The lowest π level of CH⁶⁺ at R = 0.52, by local energies

In atomic units and in the 3D continuum, one electron has h = −∇²/2 − 6/r₁ − 1/r₂, with the two centres fixed 0.52 apart. Bound its lowest energy E with angular momentum 1 about the axis.

Final and intermediate bounds are rounded outwards (lower ones down, upper ones up), with their coefficients and those of P rounded in the safe direction. Gaps come from the printed bounds.

1. The united atom. Giving the centres 6/7 and 1/7 of the kinetic energy makes h an average of two atoms of charge 7, whose lowest level here has n = 2: E ≥ −7²/8 = −6.125.

2. Separation. Put ξ = (r₁ + r₂)/0.52, η = (r₂ − r₁)/0.52, x = (1 − η)/2 and ψ = ρe^(iφ)·(ξ + c)^σ·e^(βη − pξ)P(x), with σ = 3.64/(2p) − 2. Then hψ/ψ + 2p²/0.52² = (GP/P − f)/(2r₁r₂), where y = 1/(ξ + c),
f = σ[2pc + σ + 3 − 2(p(c² − 1) + c(σ + 1))y + (σ − 1)(c² − 1)y²] and GP = x(1 − x)(4(p² − β²)P + 4βP′ − P″) + (1 − 2x)((4β − 2.6)P − 2P′).
By Barta's inequality, P > 0 and GP ≥ P·max f prove that h, at angular momentum 1, is at least −2p²/R², with R the distance between the centres. P comes from the power series, and a polynomial is nonnegative on [0, 1] if its coefficients' running sums are. Here ρ and φ are cylindrical coordinates.
At p = 0.884, σ = 3.64/1.768 − 2 ≈ 0.058824, and c = 0.65 gives f ≤ 0.2476 − 0.0209y + 0.0320y² ≤ 0.2476 for 0 < y ≤ 1/1.65.
With β = 0.6, P = 1 − 0.224x + 0.125x² has GP − 0.2476P = 0.0004 + 0.0024864x + 0.178601424x² + 0.038352576x³ − 0.210728x⁴, with running sums 0.0004, 0.0028864, 0.181487824, 0.2198404, 0.0091124.
So E ≥ −2·0.884²/0.52² = −5.78.
At p = 0.8818, σ = 3.64/1.7636 − 2 ≈ 0.063960, and c = 0.643 gives f ≤ 0.26851 − 0.02135y + 0.03512y² ≤ 0.26853 for 0 < y ≤ 1/1.643.
With β = 0.5, P = 1 − 0.4343x + 0.1802x² − 0.0261x³ + 0.0094x⁴ has GP − 0.26853P = 0.00007 + 0.000487539x + 0.000149175872x² + 0.00047874092x³ + 0.020164030752x⁴ + 0.01099511608x⁵ − 0.019836678624x⁶, with running sums 0.00007, 0.000557539, 0.000706714872, 0.001185455792, 0.021349486544, 0.032344602624, 0.012507924.
So E ≥ −2·0.8818²/0.52² ≥ −5.7513.

3. A trial state. Take ρe^(iφ)·e^(−0.86ξ)Y with Y = 1 + 0.7η + 0.3η². The volume element is (ξ² − η²)dξ dη. So for charges Z₁ and Z₂ and a decay rate w in ξ, ⟨h⟩ = 2⟨w²(ξ² − 1) + (1 − η²)Y′²/Y² − R(Z₁ + Z₂)ξ − R(Z₁ − Z₂)η⟩/(R²⟨ξ² − η²⟩), with separate averages over ξ and η. The prefactor is harmonic, so it only changes the weights. The weight (ξ² − 1)e^(−1.72ξ) on ξ > 1 gives ⟨ξ⟩ = 6949/2924 and ⟨ξ²⟩ ≈ 6.52683. Also
Y² = 1 + 1.4η + 1.09η² + 0.42η³ + 0.09η⁴ and (1 − η²)Y′² = 0.49 + 0.84η − 0.13η² − 0.84η³ − 0.36η⁴.
The weight (1 − η²)Y² has mean 143/175 on |η| < 1, and gives ⟨η⟩ = 553/2145, ⟨η²⟩ = 521/2145 and ⟨(1 − η²)Y′²/Y²⟩ = 758/2145. So
⟨h⟩ ≈ 2(0.86²·5.52683 + 0.353380 − 3.64·2.37654 − 2.6·0.257809)/(0.52²(6.52683 − 0.242890)), and ⟨h⟩ ≤ −5.7438.

Result: −5.7513 ≤ E ≤ −5.7438. Relative to the trial state's total binding, 5.7438, the gaps are 6.6% (united atom), 0.63% (P of degree 2) and 0.13% (P of degree 4). Numerical separation gives −5.7456 (uncertified), 0.0057 above the lower bound and 0.0018 below the upper. At p = 0.8818, the best functions of ξ and η would have max f ≈ 0.265693 and min GP/P ≈ 0.270448 (uncertified), where the proof has 0.26853 for both.
With the centres' own energy 6/0.52, the total lies between 5.7871 and 5.7947, at least 10.2871 above the separated limit −9/2.

Second case. One electron has h = −∇²/2 − 6/r₁ − 1/r₂, with the two centres fixed 1 apart.

1. The united atom. As in the last case.

2. Separation. Put ξ = (r₁ + r₂), η = (r₂ − r₁), x = (1 − η)/2 and ψ = ρe^(iφ)·(ξ + c)^σ·e^(βη − pξ)P(x), with σ = 7/(2p) − 2. Then hψ/ψ + 2p²/1² = (GP/P − f)/(2r₁r₂), where y = 1/(ξ + c),
f = σ[2pc + σ + 3 − 2(p(c² − 1) + c(σ + 1))y + (σ − 1)(c² − 1)y²] and GP = x(1 − x)(4(p² − β²)P + 4βP′ − P″) + (1 − 2x)((4β − 5)P − 2P′).
At p = 1.652, σ = 7/3.304 − 2 ≈ 0.11864, and c = 0.75 gives f ≤ 0.6641 − 0.0275y + 0.0458y² ≤ 0.6641 for 0 < y ≤ 1/1.75.
With β = 1.2, P = 1 − 0.44x + 0.34x² has GP − 0.6641P = 0.0159 + 0.02462x + 0.88096696x² + 0.89400448x³ − 1.75318144x⁴, with running sums 0.0159, 0.04052, 0.92148696, 1.81549144, 0.06231.
So E ≥ −2·1.652²/1² ≥ −5.4583.
At p = 1.6394, σ = 7/3.2788 − 2 ≈ 0.13493, and c = 0.7436 gives f ≤ 0.75196 − 0.02996y + 0.05219y² ≤ 0.75196 for 0 < y ≤ 1/1.7436.
With β = 1, P = 1 − 0.876x + 0.546x² − 0.17x³ + 0.076x⁴ has GP − 0.75196P = 0.00004 + 0.0012464x − 0.00056338944x² + 0.00108606368x³ + 0.07747196096x⁴ + 0.59663024224x⁵ − 0.51304023744x⁶, with running sums 0.00004, 0.0012864, 0.00072301056, 0.00180907424, 0.0792810352, 0.67591127744, 0.16287104.
So E ≥ −2·1.6394²/1² ≥ −5.3753.

3. A trial state. Take ρe^(iφ)·e^(−1.6ξ)Y with Y = 1 + 1.3η + η² + 0.5η³. The weight (ξ² − 1)e^(−3.2ξ) on ξ > 1 gives ⟨ξ⟩ = 571/336 and ⟨ξ²⟩ = 4199/1344. Also
Y² = 1 + 2.6η + 3.69η² + 3.6η³ + 2.3η⁴ + η⁵ + 0.25η⁶ and (1 − η²)Y′² = 1.69 + 5.2η + 6.21η² + 0.8η³ − 5.65η⁴ − 6η⁵ − 2.25η⁶.
The weight (1 − η²)Y² has mean 10222/7875 on |η| < 1, and gives ⟨η⟩ = 2300/5111, ⟨η²⟩ = 18289/56221 and ⟨(1 − η²)Y′²/Y²⟩ = 6144/5111. So
⟨h⟩ ≈ 2(1.6²·2.124256 + 1.202113 − 7·1.699405 − 5·0.4500098)/(1²(3.124256 − 0.3253055)), and ⟨h⟩ ≤ −5.3632.

Result: −5.3753 ≤ E ≤ −5.3632. Relative to the trial state's total binding, 5.3632, the gaps are 14.2% (united atom), 1.8% (P of degree 2) and 0.23% (P of degree 4). Numerical separation gives −5.3655 (uncertified). At p = 1.6394, the best functions of ξ and η would have max f ≈ 0.748893 and min GP/P ≈ 0.762668 (uncertified), where the proof has 0.75196 for both.
With the centres' own energy 6, the total lies between 0.6247 and 0.6368, at least 5.1247 above the separated limit −9/2.